A one-dimensional mixture of three Bose gases and one Fermi gas with contact repulsion

Spinless particles fill an infinite line, with ħ = 1, total density 1 and pair potentials λc δ(x − x′). We bound the ground-state energy per particle, E, at λ = 0.05, 0.1, 1 and 10.

Species | Density | Mass | c with A | c with B | c with C | c with D
A (boson) | 0.1 | 1 | 4 | 2 | 2 | 0
B (boson) | 0.2 | 1.25 | 2 | 2 | 2 | 1
C (boson) | 0.3 | 2 | 2 | 2 | 8 | 2
D (fermion) | 0.4 | 1 | 0 | 1 | 2 | –

Bounds on E and e(γ) are rounded outwards (lower ones down, upper ones up). Gaps come from the printed numbers.

A Lieb–Liniger gas of density n, inverse mass μ and coupling g has the energy density μn³e(γ)/2, with γ = g/(μn). Here e rises from γ at weak coupling to π²/3, and is enclosed from its integral equation, at the unrounded γ. The lowest state of any symmetry is bosonic, so this is a lower bound for any set of species that share μ and g. Split H into such pieces, where the μ's of those that hold a species add to at most its 1/mass, and the g's of those that hold a pair to at most its λc. The pieces' energies add to a lower bound. Like fermions never meet, so their coupling counts as ∞.

λ | Piece | n | μ | g | γ | e(γ) ≥ | Energy
0.05 | ABC | 0.6 | 0.14 | 0.05 | 0.595 | 0.42301 | 0.00640
0.05 | BCD | 0.9 | 0.031 | 0.05 | 1.79 | 0.97576 | 0.01103
0.05 | AC | 0.4 | 0.087 | 0.05 | 1.44 | 0.83622 | 0.00233
0.05 | CD | 0.7 | 0.02 | 0.05 | 3.57 | 1.4917 | 0.00512
0.05 | A | 0.1 | 0.773 | 0.1 | 1.29 | 0.77507 | 0.00030
0.05 | C | 0.3 | 0.222 | 0.2 | 3.00 | 1.3528 | 0.00405
0.05 | D | 0.4 | 0.949 | ∞ | ∞ | 3.2898 | 0.09990
So E ≥ 0.1291. Unused coupling: AB 0.05.
0.1 | ABC | 0.6 | 0.15 | 0.1 | 1.11 | 0.6923 | 0.01122
0.1 | BCD | 0.9 | 0.059 | 0.1 | 1.88 | 1.009 | 0.02170
0.1 | AC | 0.4 | 0.082 | 0.1 | 3.05 | 1.364 | 0.00358
0.1 | CD | 0.7 | 0.038 | 0.1 | 3.76 | 1.533 | 0.00999
0.1 | A | 0.1 | 0.768 | 0.2 | 2.60 | 1.242 | 0.00048
0.1 | C | 0.3 | 0.171 | 0.4 | 7.80 | 2.126 | 0.00491
0.1 | D | 0.4 | 0.903 | ∞ | ∞ | 3.289 | 0.09504
So E ≥ 0.1469. Unused coupling: AB 0.1.
1 | ABC | 0.6 | 0.088 | 0.57 | 10.8 | 2.3640 | 0.0225
1 | BCD | 0.9 | 0.28 | 1 | 3.97 | 1.5778 | 0.1610
1 | AB | 0.3 | 0.432 | 0.428 | 3.30 | 1.4284 | 0.0083
1 | CD | 0.7 | 0.132 | 1 | 10.8 | 2.3657 | 0.0536
1 | A | 0.1 | 0.48 | 3.002 | 62.5 | 3.0893 | 0.0007
1 | D | 0.4 | 0.588 | ∞ | ∞ | 3.2898 | 0.0619
So E ≥ 0.308. Unused coupling: AB 1.002, AC 1.43, BB 0.002, BC 0.43, CC 5.43.
10 | BCD | 0.9 | 0.5 | 8.1 | 18.0 | 2.671 | 0.4868
10 | BD | 0.6 | 0.3 | 1.89 | 10.5 | 2.344 | 0.0759
10 | A | 0.1 | 1 | 40 | 400 | 3.257 | 0.0016
10 | D | 0.4 | 0.2 | ∞ | ∞ | 3.289 | 0.0210
So E ≥ 0.585. Unused coupling: AB 20, AC 20, BB 10.01, BC 11.9, BD 0.01, CC 71.9, CD 11.9.

From above, a group of species shares one Lieb–Liniger wavefunction, with μ averaged over its particles and g over its pairs. Groups that overlap are independent, and add the mean field λc n n′ for each two of their species. Separate domains divide the line; n is then the density inside one, and its energy is weighted by its share.

λ | Group | Domain (share) | n | μ | g | γ | e(γ) ≤ | Energy
0.05 | AB | 1 (1) | 0.3 | 13/15 | 1/9 | 0.427 | 0.3206 | 0.00375
0.05 | C | 1 (1) | 0.3 | 0.5 | 0.4 | 2.67 | 1.261 | 0.00851
0.05 | D | 1 (1) | 0.4 | 1 | ∞ | ∞ | 3.290 | 0.10528
Mean field adds 0.02500, so E ≤ 0.1426.
0.1 | AB | 1 (1) | 0.3 | 13/15 | 2/9 | 0.855 | 0.56595 | 0.00662
0.1 | C | 1 (1) | 0.3 | 0.5 | 0.8 | 5.33 | 1.8223 | 0.01230
0.1 | D | 1 (1) | 0.4 | 1 | ∞ | ∞ | 3.2899 | 0.10528
Mean field adds 0.05000, so E ≤ 0.1742.
1 | AB | 1 (0.68) | 15/34 | 13/15 | 20/9 | 5.81 | 1.893 | 0.0479
1 | D | 1 (0.68) | 10/17 | 1 | ∞ | ∞ | 3.290 | 0.2277
1 | C | 2 (0.32) | 15/16 | 0.5 | 8 | 17.1 | 2.644 | 0.1743
Mean field adds 0.1176, so E ≤ 0.568.
10 | A | 1 (0.5) | 0.2 | 1 | 40 | 200 | 3.226 | 0.0065
10 | D | 1 (0.5) | 0.8 | 1 | ∞ | ∞ | 3.290 | 0.4211
10 | B | 2 (0.21) | 20/21 | 0.8 | 20 | 26.3 | 2.844 | 0.2064
10 | C | 3 (0.29) | 30/29 | 0.5 | 80 | 155 | 3.207 | 0.2574
So E ≤ 0.892.

Method | λ = 0.05 | λ = 0.1 | λ = 1 | λ = 10
E ≥, pieces of one species (0.03 s per λ) | 0.1157 | 0.1207 | 0.135 | 0.139
E ≥, pieces of up to two species (0.08 s) | 0.1260 | 0.1400 | 0.257 | 0.435
E ≥, pieces of up to three species (0.1 s) | 0.1291 | 0.1469 | 0.308 | 0.585
E ≥, pieces of up to four species (0.1 s) | 0.1291 | 0.1469 | 0.308 | 0.585
E ≤, all independent | 0.1428 | 0.1748 | 0.676 | 5.540
E ≤, one group | 1.3324 | 1.3324 | 1.333 | 1.333
E ≤, all apart | 0.3291 | 0.4242 | 0.906 | 1.236
E ≤, best grouping | 0.1426 | 0.1742 | 0.568 | 0.892
best gap/upper bound | 9.5% | 16% | 46% | 34%